A Schur complement for hard-core bosons on a graph of seven sites and 15 bonds

The bonds ⟨ij⟩ are 1–2, 1–3, 1–4, 1–5, 2–3, 2–5, 2–6, 3–4, 3–6, 4–5, 4–6, 4–7, 5–6, 5–7, 6–7. N bosons, at most one to a site, have H = Σ [V nᵢnⱼ − t(bᵢ†bⱼ + bⱼ†bᵢ)]. Enclose the lowest eigenvalue E₀ for
  (a) N = 2; t = 2 on 4–5, 4–6, 5–6 and 1 elsewhere; V = 2 on 4–5, 4–6, 5–6, 3 on 4–7, 5–7, 6–7 and −1 elsewhere
  (b) N = 2; t = 2; V = 3
  (c) N = 2; t = 1 on 1–4, 1–5, 2–5, 2–6, 3–4, 3–6 and 3 elsewhere; V = −2 on 1–2, 1–3, 2–3, 8 on 4–7, 5–7, 6–7 and 1 elsewhere

Bounds, including intermediate ones, are rounded outwards (lower ones down, upper ones up). Percentages come from the rounded numbers as printed.

(a) No off-diagonal element is positive, so by Perron–Frobenius some ground state is nonnegative and has every symmetry. Up to the site permutations (1 2 3)(4 5 6) and (1 2)(4 6), the amplitudes (with their weights) are ψ₁ on 1100000 (3), ψ₂ on 1001000 (6), ψ₃ on 1000010 (3), ψ₄ on 1000001 (3), ψ₅ on 0001100 (3), ψ₆ on 0001001 (3). The weight w counts the configurations that share an amplitude. H is symmetric for the squared norm Σ wψ², and ⟨H⟩ = Σ wψ(Hψ)/Σ wψ². On the amplitudes, H acts as
  (Hψ)₁ = −3ψ₁ − 2ψ₂ − 2ψ₃
  (Hψ)₂ = −ψ₁ − 4ψ₂ − 3ψ₃ − ψ₄ − ψ₅
  (Hψ)₃ = −2ψ₁ − 6ψ₂ − ψ₄ − 2ψ₅
  (Hψ)₄ = −2ψ₂ − ψ₃ − 2ψ₄ − 2ψ₆
  (Hψ)₅ = −2ψ₂ − 2ψ₃ − 2ψ₅ − 2ψ₆
  (Hψ)₆ = −2ψ₄ − 2ψ₅ − ψ₆

Single out ψ₂, which has the lowest diagonal entry. Call its index a, and write Hₐₖ for the coefficient of ψₖ in (Hψ)ₐ. The block Q of the other amplitudes has no positive off-diagonal element. So for any positive vector u, it exceeds the diagonal matrix of the ratios dₖ = (Qu)ₖ/uₖ by a sum of squares. Eliminating those amplitudes then proves H ≥ E, if E is below every dₖ and Σₖ HₐₖHₖₐ/(dₖ − E) ≤ Hₐₐ − E. With u = (1, …, 1) the ratios are −5, −5, −5, −6, −5, and E = −9.56 passes:
  2/(−5 + 9.56) + 18/(−5 + 9.56) + 2/(−5 + 9.56) + 2/(−6 + 9.56) ≤ 5.3864 ≤ −4 + 9.56 = 5.56.

With u = (6, 9, 5, 6, 3) the ratios are −6, −29/9, −5, −6, −25/3, and E = −8.98 passes:
  2/(−6 + 8.98) + 18/(−29/9 + 8.98) + 2/(−5 + 8.98) + 2/(−6 + 8.98) ≤ 4.9711 ≤ −4 + 8.98 = 4.98.

For an upper bound, ψ = (4, 6, 6, 3, 4, 2) has Hψ = (−36, −53, −55, −28, −36, −16) and ⟨H⟩ = (−432 − 1908 − 990 − 252 − 432 − 96)/(48 + 216 + 108 + 27 + 48 + 12) = −1370/153 ≤ −8.9542. Second-order perturbation theory, Hₐₐ − Σₖ HₐₖHₖₐ/(Hₖₖ − Hₐₐ), gives −4 − 2 − 9/2 − 1 − 1 = −12.5, provably too low.

Hence −8.98 ≤ E₀ ≤ −8.9542, a gap of 0.32% of the trial energy's depth below the best unsymmetrized configuration (at −1). Numerically (uncertified) E₀ ≈ −8.9593, so the lower bound has 80% of the slack.

(b) Now
  (Hψ)₁ = −ψ₁ − 4ψ₂ − 4ψ₃
  (Hψ)₂ = −2ψ₁ − ψ₂ − 4ψ₃ − 2ψ₄ − 2ψ₅
  (Hψ)₃ = −4ψ₁ − 8ψ₂ − 2ψ₄ − 4ψ₅
  (Hψ)₄ = −4ψ₂ − 2ψ₃ − 4ψ₄ − 4ψ₆
  (Hψ)₅ = −4ψ₂ − 4ψ₃ − ψ₅ − 4ψ₆
  (Hψ)₆ = −4ψ₄ − 4ψ₅ − ψ₆

Single out ψ₄. With u = (6, 7, 10, 8, 6) the ratios are −37/3, −75/7, −56/5, −25/2, −19/3, and E = −12.81 passes:
  8/(−75/7 + 12.81) + 4/(−56/5 + 12.81) + 16/(−19/3 + 12.81) ≤ 8.7722 ≤ −4 + 12.81 = 8.81.

For an upper bound, ψ = (6, 7, 10, 8, 7, 5) has Hψ = (−74, −89, −124, −100, −95, −65) and ⟨H⟩ = (−1332 − 3738 − 3720 − 2400 − 1995 − 975)/(108 + 294 + 300 + 192 + 147 + 75) = −1180/93 ≤ −12.6881. Second-order perturbation theory gives −4 − 8/3 − 1 − 16/3 = −13, provably too low.

Hence −12.81 ≤ E₀ ≤ −12.6881, a gap of 0.96% of the trial energy's depth below the best unsymmetrized configuration (at 0). Numerically E₀ ≈ −12.7017, so the lower bound has 89% of the slack.

(c) Now
  (Hψ)₁ = −8ψ₁ − 2ψ₂ − 2ψ₃
  (Hψ)₂ = −ψ₁ − 5ψ₂ − 6ψ₃ − 3ψ₄ − ψ₅
  (Hψ)₃ = −2ψ₁ − 12ψ₂ − 3ψ₄ − 2ψ₅
  (Hψ)₄ = −6ψ₂ − 3ψ₃ − 6ψ₄ − 2ψ₆
  (Hψ)₅ = −2ψ₂ − 2ψ₃ − 5ψ₅ − 6ψ₆
  (Hψ)₆ = −2ψ₄ − 6ψ₅ + 2ψ₆

Single out ψ₁. With u = (31, 34, 32, 18, 10) the ratios are −473/31, −252/17, −125/8, −140/9, −76/5, and E = −15.8 passes:
  2/(−473/31 + 15.8) + 4/(−252/17 + 15.8) ≤ 7.7869 ≤ −8 + 15.8 = 7.8.

For an upper bound, ψ = (4, 7, 8, 7, 4, 2) has Hψ = (−62, −112, −121, −112, −62, −34) and ⟨H⟩ = (−744 − 4704 − 2904 − 2352 − 744 − 204)/(48 + 294 + 192 + 147 + 48 + 12) = −3884/247 ≤ −15.7246. Second-order perturbation theory gives −8 − 2/3 − 1/2 ≈ −9.167, provably too high.

Hence −15.8 ≤ E₀ ≤ −15.7246, a gap of 0.55% of the trial energy's depth below the best unsymmetrized configuration (at −2). Numerically E₀ ≈ −15.7344, so the lower bound has 87% of the slack.